Lowest energy at 3 flux quanta per cell in a square lattice with plane group p4

A spinless charge in the infinite plane has H = (−i∇ − A)² + V, with

V = C₁ + 0.3 C₂ − 0.3 C₃
C₁ = cos x cos y
C₂ = cos 2x + cos 2y
C₃ = cos(2x − y) + cos(x + 2y)

Lengths are in units of a/2π and energies of (2πħ/a)²/2m, for a square of side a. Reciprocal vectors G = (h, j) have integer entries, and |G|² = h² + j². The field B = curl A is uniform, and B times the cell's area is 2π × 3. Bound the bottom E₀ of the spectrum.

Bounds are rounded outwards (lower ones down, upper ones up) unless marked ≈, and the factors exp(−X/2) and √(1 − exp(−X)) below are rounded up. Percentages come from the printed numbers.

The cell's area is 4π², so B ≈ 0.4774648, and without V the Landau levels are (2n + 1)B. Term by term V ≥ −(1×1 + 0.3×2 + 0.3×2) = −2.2, and subdividing the cell proves V ≥ v = −1.07. Hence E₀ ≥ B + v ≥ −0.593. By the diamagnetic inequality, E₀ is also at least its value with no field, which plane waves put above −0.134. To mix the two, let K = (−i∇ − A)² ≥ B and write H = 0.7K + (0.3K + V). The bracket is at least the bottom of −0.3∇² + V, which plane waves put above −0.304. So E₀ ≥ 0.7B − 0.304 ≥ 0.030, better than either.

Let P project on the lowest Landau level. It turns a wave exp(iG·r) into exp(−X/2) times a unitary, with X = |G|²/2B. These are the waves of V and V²:

wave | G² | sum of coefficients' sizes ≤ | X | exp(−X/2) ≤
C₁ | 2 | 1 | 2.094 | 0.351
C₂ | 4 | 2 | 4.19 | 0.124
C₃ | 5 | 2 | 5.24 | 0.073
C₄ = cos x + cos y | 1 | 2 | 1.047 | 0.593
C₅ = cos(2x + y) + cos(x − 2y) | 5 | 2 | 5.24 | 0.073
C₆ = cos 2x cos 2y | 8 | 1 | 8.38 | 0.016
C₇ = cos 3x + cos 3y | 9 | 2 | 9.425 | 0.009
C₈ = cos(3x + y) + cos(x − 3y) | 10 | 2 | 10.5 | 0.006
C₉ = cos(3x − y) + cos(x + 3y) | 10 | 2 | 10.5 | 0.006
C₁₀ = cos(3x + 2y) + cos(2x − 3y) | 13 | 2 | 13.6 | 0.002
C₁₁ = cos(3x − 2y) + cos(2x + 3y) | 13 | 2 | 13.6 | 0.002
C₁₂ = cos 4x + cos 4y | 16 | 2 | 16.8 | 0.001
C₁₃ = cos(4x − y) + cos(x + 4y) | 17 | 2 | 17.8 | 0.001
C₁₄ = cos(4x − 2y) + cos(2x + 4y) | 20 | 2 | 20.9 | 0.001

So ‖PVP‖ ≤ 1×0.351 + 0.6×0.124 + 0.6×0.073 = 0.4692. Each wave leaks out of the level with amplitude √(1 − exp(−X)), so the squared coupling to higher levels is at most (1×0.937 + 0.6×0.993 + 0.6×0.998)² ≤ 4.55. It's also at most ‖PV²P‖, and
V² = 0.43 + 0.6 C₁ + 0.25 C₂ − 0.24 C₄ − 0.24 C₅ + 0.43 C₆ − 0.15 C₇ + 0.24 C₈ + 0.15 C₉ − 0.09 C₁₀ − 0.15 C₁₁ + 0.045 C₁₂ − 0.09 C₁₃ + 0.045 C₁₄
makes that at most 0.43 + 0.6×0.351 + 0.5×0.124 + 0.48×0.593 + 0.48×0.073 + 0.43×0.016 + 0.3×0.009 + 0.48×0.006 + 0.3×0.006 + 0.18×0.002 + 0.3×0.002 + 0.09×0.001 + 0.18×0.001 + 0.09×0.001 ≤ 1.04. The two blocks of H are at least B − 0.4692 ≥ 0.0082 and 3B + v ≥ 0.3623. The 2×2 matrix with that diagonal and squared coupling 1.04 gives E₀ ≥ −0.850, which is no improvement. From above, the level's Gaussian state damps each wave by exp(−X). Centred at (0, 1)π, where C₁ ≈ −1.00, C₂ ≈ 2.00 and C₃ ≈ 0, it gives E₀ ≤ 0.364.

The unitaries for (1, 0) and (0, 1) commute up to exp(±2πi × 1/3), so they reduce to 3×3 clock and shift matrices, times phases exp(iθ₁) and exp(iθ₂). Now let P keep N levels. At each θ, Ritz's method gives an upper bound. Any E < (2N + 1)B + v is a lower one if no eigenvalue falls below it on subtracting [PV²P − (PVP)²]/[(2N + 1)B + v − E] (Schur). The best state's energy is stationary in θ, so a grid of half-spacing δ misses it by at most ½Σ|V(G)|(|h| + |j|)²δ² ≈ 5.90δ², an allowance that the lower bounds include.

N | (2N + 1)B + v | E₀ ≥ | E₀ ≤ | width/(B − E₀) | allowance for θ | time
1 | 0.36 | −0.365 | 0.195 | 171% | 0.0022 | 1.6 s
2 | 1.32 | 0.018 | 0.195 | 54% | 0.0022 | 0.7 s
4 | 3.23 | 0.122 | 0.186 | 20% | 0.00025 | 1.4 s
8 | 7.05 | 0.1493 | 0.1510 | 0.52% | 2.7×10⁻⁵ | 2.6 s
20 | 18.51 | 0.149724 | 0.149762 | 0.012% | 2.7×10⁻⁵ | 7.3 s

So 0.149724 ≤ E₀ ≤ 0.149762, and the lattice lowers the energy by between 0.327702 and 0.327741. The lowest level's upper bound alone finds 86% of the proved 0.327702. At other fields:

flux quanta | B | E₀ | B − E₀
0 | 0 | [−0.134, −0.133] | [0.133, 0.134]
2 | 0.3183 | [0.031, 0.033] | [0.285, 0.288]
3 | 0.4774648 | [0.149724, 0.149762] | [0.327702, 0.327741]
6 | 0.9549 | [0.539, 0.541] | [0.413, 0.416]